A sum of squares for a compass model on a tree of eight sites

Each site has a spin ½ with Pauli matrices X, Y, Z, and a string is a product of these. Enclose the lowest eigenvalue E₀ of
  (a) H = −Z₁Z₂ − 4Y₂Y₃ − 4X₂X₄ − Z₄Z₅ − Y₅Y₆ − 4Z₆Z₇ − 4X₆X₈
  (b) H = −2Z₁Z₂ − 2X₂X₃ − 2Y₂Y₄ − 3X₄X₅ − 2Z₅Z₆ − 2Y₆Y₇ − 2X₆X₈
  (c) H = X₁X₂ + Y₂Y₃ + Z₂Z₄ + X₄X₅ + Z₅Z₆ + X₆X₇ + Y₆Y₈

Bounds are rounded outwards (lower ones down, upper ones up). Unless stated otherwise, percentages come from the rounded numbers as printed.

(a) Giving each term its own lowest eigenvalue, E₀ ≥ −19. The aim is to write the energy as a constant plus squares A†A, whose means cannot be negative. In A†A, two strings with real coefficients leave a cross term only if they commute, and a relative factor i reverses that. Take
  A₁ = 2 − 3Z₄Z₅ + 2iX₂Y₄Z₅
    A₁†A₁ = 17 − 12Z₄Z₅ − 12X₂X₄
  A₂ = 5X₂ − 3X₄ + iZ₁Y₂ − 4iZ₂Y₃
    A₂†A₂ = 51 − 30X₂X₄ − 10Z₁Z₂ − 40Y₂Y₃
  A₃ = 6Z₆ − 4Z₇ + iY₅X₆ − 4iY₆X₈
    A₃†A₃ = 69 − 48Z₆Z₇ − 12Y₅Y₆ − 48X₆X₈
Let W = 5A₁†A₁ + 6A₂†A₂ + 5A₃†A₃, and compare it with the energy term by term:
operator | coefficient in W | in 60H
Z₁Z₂ | 6·(−10) = −60 | −60
Y₂Y₃ | 6·(−40) = −240 | −240
X₂X₄ | 5·(−12) + 6·(−30) = −240 | −240
Z₄Z₅ | 5·(−12) = −60 | −60
Y₅Y₆ | 5·(−12) = −60 | −60
Z₆Z₇ | 5·(−48) = −240 | −240
X₆X₈ | 5·(−48) = −240 | −240
1 | 5·17 + 6·51 + 5·69 = 736 | 0
So 60H = W − 736. As ⟨W⟩ ≥ 0, E₀ ≥ −184/15 ≥ −12.2667.

For an upper bound, take these blocks side by side (unnormalized, with Z = 1 on ↑):
  |↑⟩ on site 1, with ⟨Z₁⟩ = 1
  6|↑↑↓⟩ − 2|↑↓↑⟩ + 2|↓↑↑⟩ − 5|↓↓↓⟩ on sites 2, 3 and 4, with ⟨Z₂⟩ = 11/69, ⟨Z₄⟩ = −53/69, ⟨X₂X₄⟩ = 44/69, ⟨Y₂Y₃⟩ = 52/69
  |↓⟩ on site 5, with ⟨Y₅⟩ = 0, ⟨Z₅⟩ = −1
  5|↑↑↑⟩ + 2|↓↑↓⟩ on sites 6, 7 and 8, with ⟨Y₆⟩ = 0, ⟨X₆X₈⟩ = 20/29, ⟨Z₆Z₇⟩ = 21/29
A term's mean is the product of its parts' means in the blocks. This gives ⟨H⟩ = −11/69 − 4·(52/69) − 4·(44/69) − (−53/69)·(−1) − 4·(21/29) − 4·(20/29) ≤ −12.1479.

Hence −12.2667 ≤ E₀ ≤ −12.1479, a gap of 0.98% of the trial energy's depth below the spectrum's mean (at 0). Numerically (uncertified) E₀ ≈ −12.2341, so the upper bound has 73% of the slack. Of the unrounded lower bound's slack in the ground state, in shares rounded to add up, the squares in turn hold 66%, 13%, 21%.

(b) Term by term, E₀ ≥ −15. Take
  A₁ = 1 − 3Z₅Z₆ − 2iZ₅X₆Y₇ + 2iZ₅Y₆X₈
    A₁†A₁ = 18 − 6Z₅Z₆ − 12Y₆Y₇ − 12X₆X₈
  A₂ = 3 − 10Y₂Y₄ + 6iZ₁X₂Y₄ − 6iZ₂X₃Y₄ + iX₄Y₅Z₆
    A₂†A₂ = 182 − 60Y₂Y₄ − 120Z₁Z₂ − 120X₂X₃ − 20Y₂Z₄Y₅Z₆
  A₃ = 3X₄ − 3X₅ − iY₂Z₄ − iY₅Z₆
    A₃†A₃ = 20 − 18X₄X₅ − 6Y₂Y₄ − 6Z₅Z₆ + 2Y₂Z₄Y₅Z₆
Let W = 10A₁†A₁ + A₂†A₂ + 10A₃†A₃:
operator | in W | in 60H
Z₁Z₂ | −120 | −120
X₂X₃ | −120 | −120
Y₂Y₄ | −60 + 10·(−6) = −120 | −120
X₄X₅ | 10·(−18) = −180 | −180
Z₅Z₆ | 10·(−6) + 10·(−6) = −120 | −120
Y₆Y₇ | 10·(−12) = −120 | −120
X₆X₈ | 10·(−12) = −120 | −120
Y₂Z₄Y₅Z₆ | −20 + 10·2 = 0 | 0
1 | 10·18 + 182 + 10·20 = 562 | 0
So 60H = W − 562. Thus E₀ ≥ −281/30 ≥ −9.3667.

For an upper bound, start from the uniform mixture with Z₁Z₂ = X₄X₅ = Y₆Y₇ = 1. With c = cos θ and s = sin θ, U = exp(iθG/2) has U†PU = cP + i·sPG if P anticommutes with G. Apply U in turn for
  G = Z₆Y₇X₈, c₁ = 21/29, s₁ = 20/29
  G = Z₁Y₂X₃, c₂ = 21/29, s₂ = −20/29
  G = Y₂Z₄X₅, c₃ = 24/25, s₃ = −7/25
  G = X₄Y₅Z₆, c₄ = 24/25, s₄ = 7/25
Only products of the fixed strings have nonzero means in the starting state, so ⟨Z₁Z₂⟩ = c₂c₃ = 504/725, ⟨X₂X₃⟩ = −s₂c₃ = 96/145, ⟨Y₂Y₄⟩ = −s₃c₄ = 168/625, ⟨X₄X₅⟩ = c₃c₄ = 576/625, ⟨Z₅Z₆⟩ = c₃s₄ = 168/625, ⟨Y₆Y₇⟩ = c₁c₄ = 504/725, ⟨X₆X₈⟩ = s₁c₄ = 96/145. This gives ⟨H⟩ = −2·(504/725) − 2·(96/145) − 2·(168/625) − 3·(576/625) − 2·(168/625) − 2·(504/725) − 2·(96/145) = −1344/145 ≤ −9.2689.

Hence −9.3667 ≤ E₀ ≤ −9.2689, a gap of 1.1% of the trial energy's depth below the spectrum's mean (at 0). Numerically E₀ ≈ −9.3421, so the upper bound has 75% of the slack. The squares hold 17%, 82%, 1%.

(c) Term by term, E₀ ≥ −7. H is unchanged by the site permutation (1 7)(2 6)(3 8)(4 5). Average the ground state over the group that this generates, and write ≃ between operators that then have equal means. Then H ≃ 2X₁X₂ + 2Y₂Y₃ + 2Z₂Z₄ + X₄X₅. Take
  A₁ = 8 + 9X₄X₅ − 3iZ₂Y₄X₅ − 2iZ₅Y₆X₇ + 2iZ₅X₆Y₈
    A₁†A₁ = 162 + 144X₄X₅ + 54Z₂Z₄ − 36X₄Y₅Y₆X₇ + 36X₄Y₅X₆Y₈ ≃ 162 + 144X₄X₅ + 54Z₂Z₄ − 36X₁Y₂Y₄X₅ + 36X₂Y₃Y₄X₅
  A₂ = 10Z₂ + 5Z₄ + 6iX₁Y₂ − 6iX₂Y₃ + iY₄X₅
    A₂†A₂ = 198 + 100Z₂Z₄ + 120X₁X₂ + 120Y₂Y₃ + 10X₄X₅ + 12X₁Y₂Y₄X₅ − 12X₂Y₃Y₄X₅
Let W = A₁†A₁ + 3A₂†A₂:
operator | in W | in 180H
X₁X₂ | 3·120 = 360 | 360
Y₂Y₃ | 3·120 = 360 | 360
Z₂Z₄ | 54 + 3·100 = 354 | 360
X₄X₅ | 144 + 3·10 = 174 | 180
X₁Y₂Y₄X₅ | −36 + 3·12 = 0 | 0
X₂Y₃Y₄X₅ | 36 + 3·(−12) = 0 | 0
1 | 162 + 3·198 = 756 | 0
So 180H ≃ W − 756 + 6Z₂Z₄ + 6X₄X₅. As ⟨W⟩ ≥ 0 and no string's mean exceeds 1 in size, E₀ ≥ (−756 − 6 − 6)/180 = −64/15 ≥ −4.2667.

For an upper bound, take these blocks side by side:
  |↑⟩ − |↓⟩ on site 1, with ⟨X₁⟩ = −1
  3|↑↑↑⟩ + 4|↑↑↓⟩ + 4|↑↓↑⟩ + 6|↑↓↓⟩ − |↓↑↑⟩ − |↓↑↓⟩ + 7|↓↓↑⟩ + 5|↓↓↓⟩ on sites 2, 3 and 4, with ⟨X₂⟩ = 2/3, ⟨X₄⟩ = 16/17, ⟨Y₂Y₃⟩ = −2/3, ⟨Z₂Z₄⟩ = −1/3
  4|↑↑↑⟩ − |↑↑↓⟩ + 5|↑↓↑⟩ + 3|↑↓↓⟩ − 6|↓↑↑⟩ + 2|↓↑↓⟩ − 4|↓↓↑⟩ − 2|↓↓↓⟩ on sites 5, 6 and 8, with ⟨X₅⟩ = −104/111, ⟨X₆⟩ = 2/3, ⟨Z₅Z₆⟩ = −1/3, ⟨Y₆Y₈⟩ = −2/3
  |↑⟩ − |↓⟩ on site 7, with ⟨X₇⟩ = −1
This gives ⟨H⟩ = (−1)·(2/3) − 2/3 − 1/3 + (16/17)·(−104/111) − 1/3 + (2/3)·(−1) − 2/3 = −7954/1887 ≤ −4.2151.

Hence −4.2667 ≤ E₀ ≤ −4.2151, a gap of 1.2% of the trial energy's depth below the spectrum's mean (at 0). Numerically E₀ ≈ −4.2361, so the lower bound has 59% of the slack. The squares hold 11%, 7%, and the leftover terms 82%.